8 + 12 unequal charges on the sphere S² with the inverse-cube repulsion 1/r³

20 classical particles lie on the unit sphere in ℝ³: 8 of kind A with charge q = 1 and 12 of kind B with charge q = 4. A pair at chord distance r has the energy qq′ times 1/r³. Enclose the lowest total energy E₀.

Bounds are rounded outwards (lower ones down, upper ones up). Unless stated otherwise, gaps come from the printed bounds.

With t = x·y = 1 − r²/2, two unit charges have f(t) = 1/(2 − 2t)^(3/2). The zonal polynomials of S² are P₁ = t, P₂ = (3t² − 1)/2, P₃ = (5t³ − 3t)/2, P₄ = (35t⁴ − 30t² + 3)/8, … By the addition theorem, Σ_ij z_i z_j P_k(t_ij) ≥ 0 for any weights z.

First take z = q. Then any h = Σ c_k P_k ≤ f with c₁, c₂, … ≥ 0 gives E₀ ≥ [3136c₀ − 200h(1)]/2, as Σq = 56 and Σq² = 200. That is the Delsarte–Yudin problem for M = 392/25 ≈ 15.68 equal particles. If their low multipoles vanished, a particle's partners would have Σ t^j = M⟨t^j⟩ − 1, with the uniform average ⟨t^j⟩, that is −1, 4.2267, −1, 2.136, −1, 1.24, … The best h of degree m touches f at the nodes t of their Gauss or Radau rule, with weights w, and proves 100 Σ w f. The table uses the unrounded t and w.
m | t (w) | f(t) | lower bound
1 | −0.068 (14.68) | 0.3203 | 470
2 | −1 (3.61), 0.236 (11.07) | 0.1250, 0.5293 | 631
3 | −0.618 (7.1), 0.447 (7.58) | 0.1718, 0.8595 | 773
4 | −1 (1.52), −0.378 (7.12), 0.530 (6.05) | 0.1250, 0.2187, 1.096 | 837.3
5 | −0.826 (3.4), −0.191 (6.07), 0.568 (5.22) | 0.1433, 0.2719, 1.247 | 864.3

A single h touches f at the same t for all pairs, whatever their charges. Instead give pairs of the kinds a and b their own h_ab = c_ab + Σ G_k[a, b] P_k ≤ f. If the matrices G_k are positive semidefinite, each multipole term T_k = ½ Σ_ij q_i q_j G_k[a_i, a_j] P_k(t_ij) is nonnegative, and E is a constant plus Σ_pairs qq′(f − h_ab) + Σ T_k. A certificate of degree 4, checked in interval arithmetic, is
h_AA = 0.9027 + 2.131 P₁ + 2.175 P₂ + 1.814 P₃ + 0.992 P₄
h_AB = 0.8779 + 1.701 P₁ + 1.554 P₂ + 1.058 P₃ + 0.451 P₄
h_BB = 0.7919 + 1.358 P₁ + 1.111 P₂ + 0.626 P₃ + 0.206 P₄
The G_k pass an exact positivity test, with determinants 0.00050, 0.0015, 0.016, 0.00095. The constant is qq′c_ab for each pair, less ½q² Σ_k G_k[a, a] for each particle:
E₀ ≥ 28 × 0.9027 + 384 × 0.8779 + 1056 × 0.7919 − 4 × 7.112 − 96 × 3.301 = 853.2916.

Semidefinite programs give the best certificates. The middle columns are the dual optimum's nearest shell with at least 0.05 partners, as t (partners), and are uncertified.
degree | A around A | A around B | B around B | lower bound | seconds
1 | 0.026 (7) | −0.028 (8) | −0.085 (11) | 470 | 0.09
2 | 0.365 (4.4) | 0.292 (6.19) | 0.211 (8.26) | 633 | 0.1
4 | 0.712 (3.94) | 0.613 (2.84) | 0.489 (4.81) | 854.6 | 0.2
5 | 0.784 (2.48) | 0.673 (2.38) | 0.521 (4.23) | 895.9 | 0.2
7 | 0.822 (0.35) | 0.701 (2.71) | 0.515 (3.94) | 907.99 | 0.4
12 | 0.804 (0.06) | 0.701 (2.81) | 0.541 (3.33) | 912.65 | 0.7
20 | 0.803 (0.05) | 0.701 (2.81) | 0.541 (3.33) | 912.67 | 1.2

The best of 800 numerical descents (point group C2v) has its nearest pairs in these ranges (up to four in a row).
pairs | t (partners) | energy of all such pairs
A around A | 0.84 (0.5), 0.42 (0.5), 0.36 (1), 0.06 to 0.05 (1.5) | 20.67
A around B | 0.73 to 0.69 (2.33), 0.47 (0.33), 0.23 (0.33), 0.04 to 0.02 (1) | 338.52
B around B | 0.61 to 0.46 (3.67), 0.06 to −0.01 (2), −0.2 to −0.24 (1.17), −0.41 to −0.49 (2) | 558.72
So 912.67 ≤ E₀ ≤ 917.91. Relative to the upper bound, the gap is 5.8% with a single h of degree 5, and with matrices 49% at degree 1, 31% at 2, 6.9% at 4, 2.4% at 5, 1.1% at 7, 0.57% at 12 and 0.57% at 20.

From unrounded values, the last gap comes from f − h on AB pairs (25%), T₇ (15%), f − h on BB pairs (14%), T₂ (9%) and other terms, each no larger (37% in all). In the degree-20 certificate, the top eigenvectors of G₁, G₂, …, times the charges, weight a B 2.77, 2.42, 2.03, 1.58, 1.08, 0.52, −0.11, −0.8 times as much as an A, against the charge ratio 4.